How a potential on C6 polarizes the rest of boratabenzene

Boratabenzene, C₅H₆B⁻, is the planar ring BH–CH–CH–CH–CH–CH, numbered 1 to 6 in that order. The ring atoms lie on a circle in the yz plane, with z pointing from its centre to B1 and numbers increasing from +z towards +y, and outside bonds are radial. Its bonds, and their symmetric copies, are B1–C2 = 1.52, C2–C3 = 1.40, C3–C4 = 1.41, B–H = 1.19 and C–H = 1.09 Å. Ĥ is the Coulomb Hamiltonian of 6 π electrons (36 more are frozen) in 6 orbitals: π₁² π₂² π₃² of Hartree–Fock (RHF) in cc-pVDZ, and the 3 virtual π combinations closest to the STO-3G space. Its rounded integrals define a finite-basis problem, not the continuum one. Energies are in Eh, with totals counted from E(RHF) = −217.524 Eh. The Fock levels are π₁ −0.270 (28% on C4), π₂ −0.132 (26% each on C3 and C5), π₃ −0.067 (32% on C4), π₄ 0.456 (26% each on C2 and C6), π₅ 0.481 (41% on B1) and π₆ 0.682 (29% on B1). Percentages are uncertified weights of orbitals on atoms and, below, of vectors in excitations i → a of the RHF determinant (only the largest are listed).

ψ is the lowest of 95 ¹A₁ states (in C₂v), with energy E₀. Let O_b be the number of π electrons on atom b, in Löwdin-orthogonalized projections of the valence STO-3G functions. Adding −εO_a to Ĥ, where a is C6, changes ⟨O_b⟩ by εR_b to first order. Bound R_b, first when b is C5. Bounds are rounded outwards. Widths are taken from the printed bounds; other table entries, intermediate steps and diagnostics use unrounded values.

As an exception, the self-response's ratio to the uncoupled one comes from the printed numbers. Its range is rounded outwards.

R_b = 2⟨f|K⁻¹|g⟩, where K = Ĥ − E₀, and f and g are the parts of O_aψ and O_bψ orthogonal to ψ. An untimed diagonalization, then verified, supplies ψ and the gap in K ⪰ Δ for each symmetry in which f has a part:
symmetry | states | lowest state | Δ | f consists of | ‖f‖ | ‖g‖ | ⟨f, g⟩
¹A₁ | 94 | 71% π₃ → π₅ | 0.331 | 45% π₂ → π₄ and 29% π₃ → π₆ | 0.4354 | 0.4379 | −0.1097
¹B₂ | 80 | 56% π₃ → π₄ | 0.258 | 39% π₃ → π₄ and 31% π₂ → π₆ | 0.4378 | 0.4328 | −0.0848

For any x and y, with residuals r = f − Kx and s = g − Ky, J = ⟨f, y⟩ + ⟨x, s⟩ is off by ⟨r|K⁻¹|s⟩. As ‖2K⁻¹ − 1/Δ‖ ≤ 1/Δ, R_b lies in 2J + (⟨r, s⟩ ± ‖r‖‖s‖)/Δ, summed over symmetries (Barnsley–Robinson). With x = y = 0 this is (−0.1097 ± 0.4354×0.4379)/0.331 + (−0.08480 ± 0.4378×0.4328)/0.258 ≈ [−1.98, 0.66]. Taking x = f/ω, with f's mean excitation energy ω = 0.488 and 0.479, and y likewise, gives −0.7409 + (−0.009957 ± 0.1094×0.1118)/0.331 + (−0.003335 ± 0.1125×0.07280)/0.258 ≈ [−0.86, −0.71]. Later rows make J stationary in larger spaces: the span of O_cψ over all atoms c, or excitations of the determinant. Widths are relative to the uncertified R_b = −0.792.
x and y | dimension | ms | 2J | centre shift | ± | R_b | relative width | R_a
x = y = 0 | 0 | 1 | 0 | −0.66 | 1.311 | [−1.98, 0.66] | 333% | [0.00, 2.64]
x ∝ f, y ∝ g | 2 | 1 | −0.741 | −0.043 | 0.069 | [−0.86, −0.71] | 19% | [1.57, 1.75]
span of all O_cψ | 5 | 2 | −0.736 | −0.044 | 0.061 | [−0.85, −0.71] | 18% | [1.59, 1.75]
singles | 9 | 1 | −0.727 | −0.12 | 0.414 | [−1.27, −0.43] | 106% | [1.43, 2.35]
up to doubles | 54 | 2 | −0.739 | −0.119 | 0.269 | [−1.13, −0.58] | 69% | [1.54, 2.15]
up to triples | 119 | 2 | −0.791 | −0.0025 | 0.0157 | [−0.810, −0.777] | 4.2% | [1.679, 1.719]
up to quadruples | 164 | 2 | −0.79143 | −0.00203 | 0.00388 | [−0.7974, −0.7895] | 1.0% | [1.6844, 1.6944]
up to quintuples | 173 | 2 | −0.7919746 | 0.0000033 | 0.0000033 | [−0.791975, −0.791968] | 0.00088% | [1.685801, 1.685815]

The 5 vectors made from the correlated ψ give an interval 3.9 times narrower than the 54 excitations of the determinant.

For all atoms, beside the uncertified sum over uncoupled RHF orbitals:
b | bonds from C6 | ⟨f, g⟩ | uncoupled | x ∝ f, y ∝ g | span of all O_cψ | up to quintuples | first of all the trial spaces to fix the sign
C6 | 0 | 0.3813 | 1.511 | [1.57, 1.75] | [1.59, 1.75] | [1.685801, 1.685815] | x ∝ f, y ∝ g
B1 | 1 | −0.1632 | −0.493 | [−0.78, −0.65] | [−0.77, −0.66] | [−0.723424, −0.723332] | x ∝ f, y ∝ g
C5 | 1 | −0.1945 | −0.689 | [−0.86, −0.71] | [−0.85, −0.71] | [−0.791975, −0.791968] | x ∝ f, y ∝ g
C2 | 2 | −0.0021 | −0.070 | [−0.13, 0.05] | [−0.12, 0.04] | [−0.044493, −0.044478] | up to triples
C4 | 2 | 0.0035 | −0.026 | [0.02, 0.14] | [0.036, 0.132] | [0.094154, 0.094207] | x ∝ f, y ∝ g
C3 | 3 | −0.0249 | −0.232 | [−0.29, −0.14] | [−0.29, −0.15] | [−0.220158, −0.220151] | x ∝ f, y ∝ g

Alternation of the sign with the number of bonds provably fails at C2. The uncoupled estimate has the wrong sign at C4. By the best bounds on R_a, the self-response is 1.11 to 1.12 times the uncoupled one.